Bounds on He₄⁶⁺ (square, R = 2 bohr) carried over from other molecules

Two electrons move in the continuum around fixed nuclei: He(1), He(2), He(3) and He(4) go round a square of side R, where R = 2. In atomic units Ĥ = h₁ + h₂ + 1/r₁₂, with h = −∇²/2 − 2/r_He(1) − 2/r_He(2) − 2/r_He(3) − 2/r_He(4). Energies omit the nuclear repulsion, 4·4/2 + 2·4/2.8284 ≈ 10.828. The point group is D4h, with He(1) at (1.41, 0, 0), He(2) at (0, 1.41, 0), He(3) at (−1.41, 0, 0) and He(4) at (0, −1.41, 0). How well do certified results for other charges and sizes bound the energy E of its lowest singlet and triplet, with no new integral?

Bounds are rounded outwards (lower ones down, upper ones up), with L/κ and its weighted sum rounded down and the cost of missing charge up. Percentages come from the printed numbers.

Let another molecule have the certified lower bound L, and fit on some of these centres when enlarged κ times. Scaling gives κT − ΣZ/r + 1/r₁₂ ≥ L/κ with its charges Z, where T is the kinetic energy. Averaging over equivalent placings shares those charges out. From a library of solved molecules of comparable charge and size, a linear program picks some, with weights w that use no more repulsion than Ĥ has (Σw ≤ 1), and leave a share t = 1 − Σwκ ≥ 0 of T. If charges totalling z are missing once w is rounded down, they and tT are bounded like a hydrogenic atom, which costs z²/t for singlets and 5z²/(8t) for triplets. Then E is at least Σ wL/κ less that cost. Each row names a molecule, its charges and the centres that it is put on, and κ is the first two centres' distance here over that in the molecule (rounded up if irrational).

singlets of diatomics | L | κ | Z at He(1) | L/κ | w
Li₂⁴⁺ (3, 3) on He(1), He(2) | −10.670 | 2/3 = 2/3 | 1.5 | −16.005 | 0.544
B₂⁸⁺ (5, 5) on He(1), He(3) | −29.508 | 2.828427/2 ≈ 1.41422 | 2.5 | −20.866 | 0.366
C₂¹⁰⁺ (6, 6) on He(1), He(2) | −43.354 | 2/1.5 = 4/3 | 3 | −32.516 | 0.088
weighted sum |  | 0.99760452 | 1.995 | −19.2051 | 0.998

With z = 4·0.005 and t = 0.00239548, E ≥ −19.2051 − 0.1670 = −19.3721.

singlets of up to three centres | L | κ | Z at He(1) | L/κ | w
Be₃¹⁰⁺ (4, 4, 4) on He(1), He(2), He(3) | −27.909 | 2/1.25 = 1.6 | 3 | −17.444 | 0.5
Be₂⁶⁺ (4, 4) on He(1), He(2) | −18.805 | 2/2.5 = 0.8 | 2 | −23.507 | 0.25
weighted sum |  | 1 | 2 | −14.5988 | 0.75

No charge is missing, so E ≥ −14.5988.

singlets of up to four centres | L | κ | Z at He(1) | L/κ | w
Li₂H₂⁶⁺ (3, 1, 3, 1) on He(1), He(2), He(3), He(4) | −12.791 | 2/2 = 1 | 2 | −12.791 | 1
weighted sum |  | 1 | 2 | −12.7910 | 1

No charge is missing, so E ≥ −12.7910. From above, the library's best singlet trial function for this shape, that of Li₄¹⁰⁺ (3, 3, 3, 3) on He(1), He(2), He(3), He(4), with κ = 2.5, has T ≤ 8.826, 1/r₁₂ ≤ 1.520 and Σ1/r ≥ 3.547 at He(1)/He(2)/He(3)/He(4), so E ≤ 8.826/2.5² + (1.520 − 8·3.547)/2.5 ≤ −9.330.

triplets of diatomics | L | κ | Z at He(1) | L/κ | w
Li₂⁴⁺ (3, 3) on He(1), He(2) | −10.670 | 2/3 = 2/3 | 1.5 | −16.005 | 0.544
B₂⁸⁺ (5, 5) on He(1), He(3) | −29.508 | 2.828427/2 ≈ 1.41422 | 2.5 | −20.866 | 0.366
C₂¹⁰⁺ (6, 6) on He(1), He(2) | −43.352 | 2/1.5 = 4/3 | 3 | −32.514 | 0.088
weighted sum |  | 0.99760452 | 1.995 | −19.2050 | 0.998

With z = 4·0.005 and t = 0.00239548, E ≥ −19.2050 − 0.1044 = −19.3094.

triplets of up to three centres | L | κ | Z at He(1) | L/κ | w
Be₃¹⁰⁺ (4, 4, 4) on He(1), He(2), He(3) | −27.379 | 2/1.25 = 1.6 | 3 | −17.112 | 0.5
Be₂⁶⁺ (4, 4) on He(1), He(2) | −18.805 | 2/2.5 = 0.8 | 2 | −23.507 | 0.25
weighted sum |  | 1 | 2 | −14.4328 | 0.75

No charge is missing, so E ≥ −14.4328.

triplets of up to four centres | L | κ | Z at He(1) | L/κ | w
Li₂H₂⁶⁺ (3, 1, 3, 1) on He(1), He(2), He(3), He(4) | −12.790 | 2/2 = 1 | 2 | −12.790 | 1
weighted sum |  | 1 | 2 | −12.7900 | 1

No charge is missing, so E ≥ −12.7900. From above, the library's best triplet trial function for this shape, that of Li₂H₂⁶⁺ (3, 1, 3, 1) on He(1), He(2), He(3), He(4), with κ = 1.6, has T ≤ 9.004, 1/r₁₂ ≤ 0.613 and Σ1/r ≥ 3.564 at He(1)/He(3) and 1.673 at He(2)/He(4), so E ≤ 9.004/1.6² + (0.613 − 4·3.564 − 4·1.673)/1.6 ≤ −9.192.

Solving this system directly shows the losses. In brackets is each bound's distance from the direct upper bound, relative to the ionization energy (the ion's ground energy, from a separate trial function, less this level's upper bound: −5.159 + 9.691 = 4.532 for ¹A₁g, −5.159 + 9.381 = 4.222 for ³Eu):

spin | direct enclosure | direct, without electron repulsion | carried lower bounds | carried upper bound
singlet | [−9.69133631, −9.69132873] | −10.320 (14%) | −19.3721 (214%), −14.5988 (108%), −12.7910 (68%) | −9.330 (8.0%)
triplet | [−9.3815397, −9.3815130] | −9.846 (11%) | −19.3094 (235%), −14.4328 (120%), −12.7900 (81%) | −9.192 (4.5%)